Lower bounds from smaller clusters, for charges (−2, −3, +3, +2) of masses (3, 3, 1.5, 1) in a plane

Four point charges move in a continuous plane, with H = Σ pᵢ²/2mᵢ + Σᵢ<ⱼ qᵢqⱼ/rᵢⱼ and ħ = 1. Particles 1 to 4 have charges −2, −3, +3, +2 and masses 3, 3, 1.5, 1. E is the bottom of the spectrum, at zero total momentum. Labels such as 13 name groups of particles. Bound E by splitting H.

Bounds are rounded outwards (lower ones down, upper ones up). Gaps, and percentages of them, come from the printed numbers.

If H is split into pieces, E is at least the sum of their ground energies. An attraction −g/r with kinetic energy νk²/2, where the momentum k is conjugate to the separation, has the ground energy −2g²/ν. An isolated pair has ν = 1/mᵢ + 1/mⱼ:
attracting pairs | g | ν | energy alone
13 | 6 | 1 | −72
14 | 4 | 4/3 | −24
23 | 9 | 1 | −162
24 | 6 | 4/3 | −54

Drop the repulsions (12, 34) and divide each particle's kinetic energy equally among its attractions. Rounded down, the pairs get ν₁₃ = ν₂₃ = 0.5; ν₁₄ = ν₂₄ = 2/3, so E ≥ −2[36/0.5 + 16/(2/3) + 81/0.5 + 36/(2/3)] = −624.00. Better, particle 1 gives all to 13; 2 gives all to 23; 3 gives 0.3 to 13 and 0.7 to 23; 4 gives 0.4 to 14 and 0.6 to 24. Then ν₁₃ = 8/15; ν₁₄ = 0.4; ν₂₃ = 0.8; ν₂₄ = 0.6, and E ≥ −2[36/(8/15) + 16/0.4 + 81/0.8 + 36/0.6] = −537.50.

At zero total momentum p₁ can be eliminated, and any combination Σcₙpₙ with cⱼ − cᵢ = 1 (and c₁ = 0) is conjugate to the separation of i and j. A semidefinite program picks
k₁₃ = 0.66p₂ + p₃ + 0.46p₄, ν₁₃ = 0.717
k₁₄ = 0.33p₂ + 0.26p₃ + p₄, ν₁₄ = 0.64
k₂₃ = −0.5p₂ + 0.5p₃ − 0.18p₄, ν₂₃ = 0.89
k₂₄ = −0.26p₂ − 0.12p₃ + 0.74p₄, ν₂₄ = 0.914
To three decimals, Σνk² is 0.666p₂² + 0.996p₃² + 1.321p₄² + 0.668p₂·p₃ + 0.666p₂·p₄ + 0.67p₃·p₄, and twice the kinetic energy is 0.667p₂² + p₃² + 1.333p₄² + 0.667p₂·p₃ + 0.667p₂·p₄ + 0.667p₃·p₄. Unrounded, the latter minus the former is positive semidefinite. So E ≥ −2[36/0.717 + 16/0.64 + 81/0.89 + 36/0.914] ≥ −411.22.

A triple can also keep part of a repulsion. Each takes a positive part of the kinetic form, which fixes its three ν (rounded here, with their shares of the isolated values; the rest of each is spent in triples that lack that pair). Its energy is at least inf (hφ)/φ for its Hamiltonian h and any φ > 0 (Barta). Here log φ is a polynomial of 255 terms in compactified distances, and Bernstein expansions verify the infimum. With optimized shares:
134: potential −0.78/r₁₃ − 2.4/r₁₄ + 1.08/r₃₄, with ν₁₃ = 0.1553 (16%), ν₁₄ = 0.5954 (45%), ν₃₄ = 0.1686 (10%). Its pair 14 alone would have −19.35, and the triple is above −19.790.
234: potential −3.24/r₂₃ − 5.16/r₂₄ + 4.92/r₃₄, with ν₂₃ = 0.3415 (34%), ν₂₄ = 0.8159 (61%), ν₃₄ = 0.4358 (26%). Its pair 24 alone would have −65.27, and the triple is above −67.178.
123: potential −5.22/r₁₃ − 5.76/r₂₃ + 5.52/r₁₂, with ν₁₃ = 0.7688 (77%), ν₂₃ = 0.6563 (66%), ν₁₂ = 0.2014 (30%). Its pair 23 alone would have −101.1, and the triple is above −105.800.
124: potential −1.6/r₁₄ − 0.84/r₂₄ + 0.48/r₁₂, with ν₁₄ = 0.4588 (34%), ν₂₄ = 0.3214 (24%), ν₁₂ = 0.0312 (4.7%). Its pair 14 alone would have −11.16, and the triple is above −15.998, by a smaller φ of 71 terms.
So E ≥ −19.790 − 67.178 − 105.800 − 15.998 ≥ −208.77.

From above, 200 correlated Gaussians give E ≤ −190.33, in ball arithmetic. Relative to that energy:
pieces | E ≥ | gap | seconds
pairs, equal shares | −624.00 | 228% | –
pairs, tuned shares | −537.50 | 182% | –
pairs, mixed momenta | −411.22 | 116% | 0.03
triples | −208.77 | 9.7% | 250
Thus −208.77 ≤ E ≤ −190.33, from the row for triples. Triples close 92% of the gap that pairs leave.

The rest is uncertified. The triples' own trial energies add up to −205.31, so up to about 19% of their gap comes from bounding them, and the rest from the splitting. With the repulsions dropped, the best triples would give about −392. In the Gaussian state the repulsion is 52.8 (12) and 46.3 (34), or 45% of the pairs' gap of 220.89. Each triple's mean in that state exceeds its bound. The last column is the loss, relative to |E|, of the best splitting without that triple and its copies.
triple | mean | excess, over all copies | loss without it
134 | −16.220 | 3.570 | 1.1%
234 | −59.861 | 7.317 | 20%
123 | −101.431 | 4.369 | 37%
124 | −12.823 | 3.175 | under 0.5%

The relaxations' optimal ⟨1/r⟩, beside the Gaussian state's:
pairs | coupling | pairs' optimum | triples' optimum | Gaussians
12 | +6 | dropped | 9.3 | 8.80
13 | −6 | 33.5 | 16 | 11.9
14 | −4 | 25.0 | 14 | 11.9
23 | −9 | 40.4 | 31 | 33.8
24 | −6 | 26.3 | 13 | 9.51
34 | +6 | dropped | 7.5 | 7.71